Building a superpotential for the smeared Cornell potential for bottomonium, one function at a time

In the continuum in three dimensions, H = −0.2∇² + V(r), in GeV and GeV⁻¹, for two quarks of mass 5, with V(r) = −0.6 erf(2r)/r + 0.18r. Bound the lowest level E with ℓ = 2 and with ℓ = 4 by factorizing H. Errors are relative to the kinetic energy.

Bounds are rounded outwards (lower ones down, upper ones up). Errors come from the printed numbers, unless stated otherwise.

For ℓ = 2 and any φ(r), let A = d/dr − 3/r + φ. On reduced radial functions H = 0.2A†A + L, where L = V + 0.2(φ′ + 6φ/r − φ²), so E ≥ inf L (Barta), as A†A ≥ 0. If the solution of Au = 0 has a finite norm and energy, it gives the upper bound ⟨L⟩. Maximizing inf L is a convex problem. Of 32 candidate terms, each step adds the one that does best and can be rounded and proved in interval arithmetic, with near ties going to the shorter formula. A few of the others, picked by rank, are compared with it, using unrounded and uncertified optima. The tables give each step's bounds, L at a few radii, and the time to round and prove the lower bound. Errors are measured from the middle of the node count's interval.

1. Alone, √r leaves an error of 2.7%. Using √(0.5 + r) instead would make it about the same, and using r/√(0.25 + r²) instead would make it 5.3 times as large. With φ = 0.858√r, L = 1.1154/√r + 0.0327672r − 0.6 erf(2r)/r ≥ 0.5387, tightest at r ≈ 0.73 and 3.9. Here u = r³ exp(−0.572r^(3/2)).
2. Adding e^(−2r) removes 84% of the error. That gain would be 96% as large with r e^(−2r), 85% with 1/√r and 72% with r e^(−0.01r²). With φ = 0.837√r + 0.3e^(−2r), L = 1.0881/√r + 0.0398862r − 0.6 erf(2r)/r + 0.36e^(−2r)/r − 0.12e^(−2r) − 0.10044√r e^(−2r) − 0.018e^(−4r) ≥ 0.5469, tightest at r ≈ 2.6. Here u = r³ exp(0.15e^(−2r) − 0.558r^(3/2)).
3. Adding r/√(4 + r²) removes 68% of the error. That gain would be 59% as large with r e^(−0.5r), 41% with 1/(10 + r) and under 1% with 1/r. With φ = 0.92√r + 0.25e^(−2r) − 0.163r/√(4 + r²), L = 1.196/√r + 0.01072r − 0.6 erf(2r)/r − 0.2282/√(4 + r²) + 0.059984r^(3/2)/√(4 + r²) − 0.0053138r²/(4 + r²) + 0.0326r²/(4 + r²)^(3/2) + 0.3e^(−2r)/r − 0.1e^(−2r) − 0.092√r e^(−2r) + 0.0163r e^(−2r)/√(4 + r²) − 0.0125e^(−4r) ≥ 0.54799, tightest at r ≈ 1.4 and 3.1.
4. Adding r e^(−2r) removes 71% of the error. That gain would be 96% as large with r/√(0.25 + r²). The term e^(−2r) drops out. With φ = 0.94√r − 0.2053r/√(4 + r²) + 0.14r e^(−2r), φ′ = 0.47/√r − 0.8212/(4 + r²)^(3/2) + 0.14(1 − 2r)e^(−2r) and L ≥ 0.54836, tightest at r ≈ 2.1 and 3.6.
5. Adding r e^(−4r²) removes 64% of the error. That gain would be under 1% as large with r e^(−0.2r). With φ = 0.938√r − 0.20147r/√(4 + r²) + 0.122r e^(−2r) − 0.198r e^(−4r²), φ′ = 0.469/√r − 0.80588/(4 + r²)^(3/2) + 0.122(1 − 2r)e^(−2r) + 0.198(8r² − 1)e^(−4r²) and L ≥ 0.548457, tightest at r ≈ 1.4, 1.9 and 3.4.

A validated node count gives 0.548511881 < E < 0.548511882, with a kinetic energy near 0.359.
step | lower | error | upper | error | L(0.9) | L(1.7) | L(2.5) | L(3.3) | L(5) | time
1 | 0.5387 | 2.7% | 0.54864 | 0.036% | 0.5458 | 0.5582 | 0.5474 | 0.5403 | 0.5427 | 20 ms
2 | 0.5469 | 0.45% | 0.548536 | 0.0067% | 0.5535 | 0.5481 | 0.5470 | 0.5485 | 0.5660 | 40 ms
3 | 0.54799 | 0.15% | 0.5485191 | 0.0020% | 0.55677 | 0.54816 | 0.54821 | 0.54806 | 0.55125 | 90 ms
4 | 0.54836 | 0.042% | 0.5485133 | 0.00040% | 0.54965 | 0.54846 | 0.54840 | 0.54838 | 0.54906 | 0.1 s
5 | 0.548457 | 0.015% | 0.54851206 | 0.000050% | 0.548678 | 0.548464 | 0.548487 | 0.548459 | 0.549477 | 0.2 s

Refitting without one term multiplies the final unrounded error by 320 (√r), 35 (r/√(4 + r²)), 150 (r e^(−2r)) and 2.8 (r e^(−4r²)). At step 5 the dual optimum (uncertified), the lowest-energy distribution that these terms can't rule out, puts probabilities 0.0083, 0.1098, 0.3953 and 0.4866 at r ≈ 0.783, 1.37, 1.94 and 3.29. Its ⟨r⟩ ≈ 2.52 and ⟨V⟩ ≈ 0.189 compare with the true 2.52 and 0.190.

For ℓ = 4, L = V + 0.2(φ′ + 10φ/r − φ²).

1. Alone, √r leaves an error of 2.1%. Using √(1 + r) instead would make it 2.0 times as large, and using r/√(1 + r²) instead would make it 4.9 times as large. With φ = 0.75√r, L = 1.575/√r + 0.0675r − 0.6 erf(2r)/r ≥ 0.9063, tightest at r ≈ 3.7. Here u = r⁵ exp(−0.5r^(3/2)).
2. Adding r e^(−0.5r) removes 97% of the error. That gain would be 93% as large with r/(4 + r²). With φ = 0.809√r − 0.1994r e^(−0.5r), L = 1.6989/√r + 0.0491038r − 0.6 erf(2r)/r − 0.43868e^(−0.5r) + 0.01994r e^(−0.5r) + 0.06452584r^(3/2) e^(−0.5r) − 0.007952072r²e^(−r) ≥ 0.9148, tightest at r ≈ 2.6 and 4.2. Here u = r⁵ exp(−809r^(3/2)/1500 − 0.7976e^(−0.5r) − 0.3988r e^(−0.5r)).
3. Adding r e^(−0.01r²) removes 24% of the error. That gain would be 76% as large with r e^(−0.2r). With φ = 0.85√r − 0.22r e^(−0.5r) − 0.02037r e^(−0.01r²), φ′ = 0.425/√r + 0.11(r − 2)e^(−0.5r) + 0.0004074(r² − 50)e^(−0.01r²) and L ≥ 0.91487, tightest at r ≈ 3.0 and 4.5.

A validated node count gives 0.915092547 < E < 0.915092548, with a kinetic energy near 0.420.
step | lower | error | upper | error | L(2) | L(2.8) | L(3.7) | L(4.6) | L(6) | time
1 | 0.9063 | 2.1% | 0.91539 | 0.071% | 0.9487 | 0.9160 | 0.9064 | 0.9144 | 0.9480 | 10 ms
2 | 0.9148 | 0.070% | 0.9150947 | 0.00051% | 0.91564 | 0.91484 | 0.91488 | 0.91491 | 0.91882 | 40 ms
3 | 0.91487 | 0.053% | 0.91509338 | 0.00020% | 0.91715 | 0.91490 | 0.91494 | 0.91487 | 0.91617 | 0.3 s

At step 3 the dual optimum (uncertified), the lowest-energy distribution that these terms can't rule out, puts probabilities 0.51 and 0.49 at r ≈ 2.85 and 4.60. Its ⟨r⟩ ≈ 3.71 and ⟨V⟩ ≈ 0.496 compare with the true 3.71 and 0.495.

These factorizations alone put the excitation energy between 0.36635 and 0.36664.